Lehmann's bounds on four ¹A′ levels of CH₂⁶⁺ (isosceles triangle with apex angle 120°, R = 1 bohr)

Two electrons move in the continuum around fixed nuclei: C and H(2) are each a distance R from H(1), at an angle of 120°, where R = 1. In atomic units Ĥ = h₁ + h₂ + 1/r₁₂, with h = −∇²/2 − 6/r_C − 1/r_H(1) − 1/r_H(2). Energies omit the nuclear repulsion, 1/1 + 6/1 + 6/1.732 ≈ 10.464. The point group is Cs, with C at (0.33, 0, 0), H(1) at (−0.61, −0.33, 0) and H(2) at (−1.37, 0.33, 0). In the sector ¹A′ (totally symmetric), the levels are E₀ ≤ E₁ ≤ …, with each multiplet counted once. Enclose the lowest few together.

Energy bounds are rounded outwards (lower ones and ρ down, upper ones up), and certified gaps are rounded up. Heights above E₀ and their percentages come from the printed bounds.

The states of h below −1.55 are counted by the eigenvalues above 1 of its Birman–Schwinger kernel. Expanding that in 1950 Sturmians, with a bound on the rest, shows that eigenvalue number 31 is at most 0.96, so there are only 30: 20×a′ + 10×a″. Gaussian orbitals |i⟩ approximate those, and 11×a′ + 4×a″ more allow for correlation. Bounds on their residuals prove h ≥ Σ eᵢ|i⟩⟨i| − 1.55(1 − P), where P projects on all 45. These are the main ones used below, with their radius about the centre of charge, their mean inverse distance from each kind of centre (which shows where they sit) and their e:

orbital | √⟨r²⟩ | ⟨1/r_C⟩ | ⟨1/r_H(1)⟩ | ⟨1/r_H(2)⟩ | e
1a′ | 0.436 | 6.00 | 1.00 | 0.58 | −19.596
2a′ | 0.816 | 1.45 | 1.77 | 0.87 | −6.876
3a′ | 0.913 | 1.53 | 0.92 | 0.60 | −5.961
4a′ | 1.2 | 1.55 | 0.67 | 0.46 | −5.608
5a′ | 1.4 | 0.90 | 1.05 | 1.41 | −4.115
6a′ | 1.5 | 0.82 | 1.02 | 0.78 | −3.536
7a′ | 1.8 | 0.73 | 0.80 | 0.54 | −3.202

Without repulsion a configuration has its bare energy, the sum of its e. A state with an electron outside P is only known to lie above −19.596 − 1.55 = −21.146, a ceiling on every bound from these orbitals. Bazley's projection restores part of the repulsion: by Cauchy–Schwarz, 1/r₁₂ is at least the operator that is (Q r₁₂ Q)⁻¹ on a set Q of configurations and 0 elsewhere, so that replacement lowers every level.

Alone in Q, a configuration is lifted by 1/⟨r₁₂⟩, which is less than its true ⟨1/r₁₂⟩, while the others stay at their bare energies. The lowest few are:

sector | configuration | bare | ⟨r₁₂⟩ | bare + 1/⟨r₁₂⟩ | ⟨1/r₁₂⟩
¹A′ | (1a′)² | −19.596 − 19.596 = −39.192 | 0.3645 | −36.45 | 3.75
¹A′ | 1a′ 2a′ | −19.596 − 6.876 = −26.472 | 0.9336 | −25.40 | 1.44
¹A′ | 1a′ 3a′ | −19.596 − 5.961 = −25.557 | 0.8333 | −24.36 | 1.59
¹A′ | 1a′ 4a′ | −19.596 − 5.608 = −25.204 | 0.9313 | −24.13 | 1.50
¹A′ | 1a′ 5a′ | −19.596 − 4.115 = −23.711 | 1.562 | −23.07 | 0.902
¹A′ | 1a′ 6a′ | −19.596 − 3.536 = −23.132 | 1.510 | −22.47 | 0.831
¹A′ | 1a′ 7a′ | −19.596 − 3.202 = −22.798 | 1.748 | −22.23 | 0.725

That projection supplies a ρ ≤ Eₙ. Take the lowest n Ritz functions ψ of K correlated Gaussians, with upper bounds λ and residuals r = (Ĥ − λ)ψ. If their matrix of (Ĥ − x)(Ĥ − ρ) has k negative eigenvalues, then at least k levels lie between x and ρ, so Eₙ₋ₖ > x. That is Lehmann's bound. Even with half its kinetic energy, h is certified to stay above −40. So with T the electrons' kinetic energy and any s > 0, Ĥ + c ≥ (T + s)/2 for c = 80 + s/2. Dividing the product by Ĥ + c gives a weighted bound, in which (ρ + c)μ takes the place of ‖r‖² when x is near λ, for a certified μ ≥ 2⟨r|(T + s)⁻¹|r⟩. For comparison, "one by one" estimates the gap from applying that to single functions from the top down, each taking as its ρ the better of the result for the level above and Bazley's bound on it.

¹A′ has 31·32/2 (a′⊗a′) + 14·15/2 (a″⊗a″) = 601 configurations. With Q made from the lowest orbitals:

orbitals | size of Q | E₀ ≥ | E₁ ≥ | E₂ ≥ | E₃ ≥ | E₄ ≥
1 | 1 | −36.449 | −26.472 | −25.557 | −25.204 | −23.711
2 | 3 | −36.416 | −25.557 | −25.382 | −25.204 | −23.711
3 | 6 | −36.413 | −25.380 | −25.204 | −24.356 | −23.711
4 | 7 | −36.410 | −25.378 | −25.204 | −24.356 | −23.711
6 | 16 | −36.349 | −25.332 | −24.354 | −24.085 | −23.132
9 | 31 | −36.342 | −25.316 | −24.336 | −24.079 | −23.006
13 | 55 | −36.340 | −25.315 | −24.298 | −24.078 | −23.005
30 | 265 | −36.314 | −25.297 | −24.280 | −24.020 | −22.968
37 | 417 | −36.220 | −25.248 | −24.221 | −23.947 | −22.916
45 | 601 | −35.840 | −25.180 | −24.150 | −23.862 | −22.871

Take n = 4, ρ = −22.871, s = 20 and c = 90. In brackets is each Ritz value's gap to its weighted lower bound, with both rounded outwards:

K | λ₀ | λ₁ | λ₂ | λ₃ | seconds
8 | −34.888 (49.865) | −24.298 (49.552) | −23.257 (32.995) | −22.986 (18.718) | 0.4
16 | −35.500 (10.868) | −24.845 (18.125) | −23.828 (12.602) | −23.553 (12.319) | 1.0
32 | −35.546 (0.317) | −25.066 (4.990) | −24.029 (4.574) | −23.770 (3.012) | 2.1
64 | −35.566 (0.036) | −25.120 (0.547) | −24.088 (1.306) | −23.800 (1.066) | 4.4
128 | −35.5690 (0.0046) | −25.128 (0.075) | −24.099 (0.163) | −23.806 (0.095) | 14
256 | −35.56933 (0.00082) | −25.129 (0.012) | −24.100 (0.037) | −23.806 (0.019) | 43

At K = 256, the certified gaps compare with the estimates from the matrix's diagonal alone:

level | ‖r‖²/(ρ − λ) | unweighted gap | μ(ρ + c)/(ρ − λ) | weighted gap | one by one
E₀ | 21.0/12.69833 ≈ 1.7 | 4.6 | 0.000153·67.129/12.69833 ≈ 0.00081 | 0.00082 | 0.00095
E₁ | 15.1/2.258 ≈ 6.7 | 13 | 0.000373·67.129/2.258 ≈ 0.011 | 0.012 | 0.025
E₂ | 15.6/1.229 ≈ 13 | 13 | 0.000651·67.129/1.229 ≈ 0.036 | 0.037 | 0.16
E₃ | 14.7/0.935 ≈ 16 | 8.0 | 0.000251·67.129/0.935 ≈ 0.018 | 0.019 | 0.018

Unweighted, λ − ‖r‖²/(ρ − λ) is lower for the top function (about −39.81) than for the first (−37.27), and counting down from ρ gives the lowest bound to E₀.

level | leading configurations (uncertified) | best enclosure | height above E₀
E₀ | (1a′)² 99% | [−35.57015, −35.56933] | —
E₁ | 1a′ 2a′ 96% | [−25.141, −25.129] | [10.42833, 10.44115] (±0.061%)
E₂ | 1a′ 3a′ 95% | [−24.137, −24.100] | [11.43233, 11.47015] (±0.17%)
E₃ | 1a′ 4a′ 95% | [−23.825, −23.806] | [11.74433, 11.76415] (±0.084%)